Casimir inequalities for the spin-½ Heisenberg triangular tube

Each cell n ∈ ℤ has spins aₙ, bₙ and cₙ of length ½ (ħ = 1), and

H = Σₙ [2 (aₙ·aₙ₊₁ + bₙ·bₙ₊₁ + cₙ·cₙ₊₁) + aₙ·bₙ + bₙ·cₙ + aₙ·cₙ].

Bound the ground-state energy per cell, e, in exact rationals by adding angular momenta.

Bounds and percentage ranges are rounded outwards (lower ends down, upper ends up). The gap and percentages come from the printed bounds.

Averaged over n, let x = ⟨aₙ·aₙ₊₁ + bₙ·bₙ₊₁ + cₙ·cₙ₊₁⟩/3 and y = ⟨aₙ·bₙ + aₙ·cₙ + bₙ·cₙ⟩/3, so that e = 6x + 3y. A block here is two groups of spins, with one coupling inside each and one between them. The pairs in a group of total length A add up to [A(A + 1) − Σs(s + 1)]/2, and groups of lengths A ≥ B have a scalar product in [−B(A + 1), AB]. A block's lowest level, averaged over its images under the lattice's symmetries, is a linear inequality on the means, and a linear program combines these.

Single bonds give x ≥ −3/4 and y ≥ −3/4, so e ≥ −9/2 − 9/4 = −27/4 = −6.75.

Blocks of three spins:
- a₂·(a₁ + a₃) ≥ −½×(1 + 1), so x ≥ −1/2 (the last optimum had −3/4).
- (a₁ + b₁ + c₁)² ≥ 3/4 (spin ½ or more) puts its three pairs' sum at or above (3/4 − 3×3/4)/2, so y ≥ −1/4 (was −3/4).
Then e = 6x + 3y ≥ −3 − 3/4 = −15/4 = −3.75. An optimal point is x = −1/2, y = −1/4. Such blocks of four, five or six gain nothing in x and y alone.

Bring in the uncoupled p = ⟨aₙ·bₙ₊₁ + aₙ·cₙ₊₁ + bₙ·aₙ₊₁ + bₙ·cₙ₊₁ + cₙ·aₙ₊₁ + cₙ·bₙ₊₁⟩/6 and q = ⟨aₙ·aₙ₊₂ + bₙ·bₙ₊₂ + cₙ·cₙ₊₂⟩/3, which must cancel in the end:
- With a₁ + b₂ + c₂ + a₃ of length 0, 1 or 2, 4 a₂·(a₁ + b₂ + c₂ + a₃) + a₁·b₂ + a₁·c₂ + a₁·a₃ + b₂·c₂ + b₂·a₃ + c₂·a₃ is at least 0 − 3/2 = −3/2, −4 − 1/2 = −9/2 or −6 + 3/2 = −9/2, so 8x + 9y + 4p + q ≥ −9/2.
- With b₁ + c₁ of length 0 or 1, −2 a₂·(b₁ + c₁) + b₁·c₁ is at least 0 − 3/4 = −3/4 or −1 + 1/4 = −3/4, so y − 4p ≥ −3/4.
- a₁·a₃ ≤ ½×½, so q ≤ 1/4.
Then e = (18/5)x + (3/10)(8x + 9y + 4p + q) + (3/10)(y − 4p) − (3/10)q ≥ −9/5 − 27/20 − 9/40 − 3/40 = −69/20 = −3.45. An optimal point is x = −1/2, y = −3/20, p = 3/20, q = 1/4.

All two-group blocks of up to six among seven consecutive spins (ordered a₁, b₁, c₁, a₂, …), with 5 unknowns, stay at −69/20. The uncoupled p and q were picked with hindsight, by trying subsets of the means in this program's certificate.

From above, take products of blocks in which two groups at full length are coupled to their least total spin. The projection theorem gives the moments, and a bond between blocks has their product. Periods of 1, 2 and 3 cells were searched.
- Single spins, repeated every two cells: point a₁, c₁, b₂ up and b₁, a₂, c₂ down. Then x = −1/4 and y = (−4×1/4 + 2×1/4)/6 = −1/12, so e ≤ −7/4 = −1.75.
- Pairs, repeated every two cells: couple a₁ with a₂ to a singlet, so that ⟨a₁·a₂⟩ = −3/4; likewise b₁ with b₂; likewise c₁ with c₂. Then x = (−3×3/4 + 3×0)/6 = −3/8 and y = 0, so e ≤ −9/4 = −2.25.
- Up to four spins: nothing lower was found.

Numerically, weighted clusters of 13 spins certify e ≥ −3.160 (1 s for the best cluster tried), and a matrix-product state of bond dimension 32 certifies e ≤ −2.912 (0.9 s). The gap between the rational bounds −69/20 and −9/4 is 1.20, about 41% of |e| ≈ 2.912. By the numerical bounds, the rational lower bound's own error is 24 to 45% of that gap.

The matrix-product state has x = −0.4162, y = −0.1384, p = 0.0958 and q = 0.1783 (uncertified). Its excess over −69/20, which includes its own error, is the sum of each inequality's slack times its multiplier:

inequality | slack | multiplier | product
x ≥ −1/2 | 0.0838 | 18/5 | 0.3017
8x + 9y + 4p + q ≥ −9/2 | 0.4863 | 3/10 | 0.1459
y − 4p ≥ −3/4 | 0.2284 | 3/10 | 0.0685
q ≤ 1/4 | 0.0717 | 3/10 | 0.0215

These products, from the rounded means, add up to 0.5376.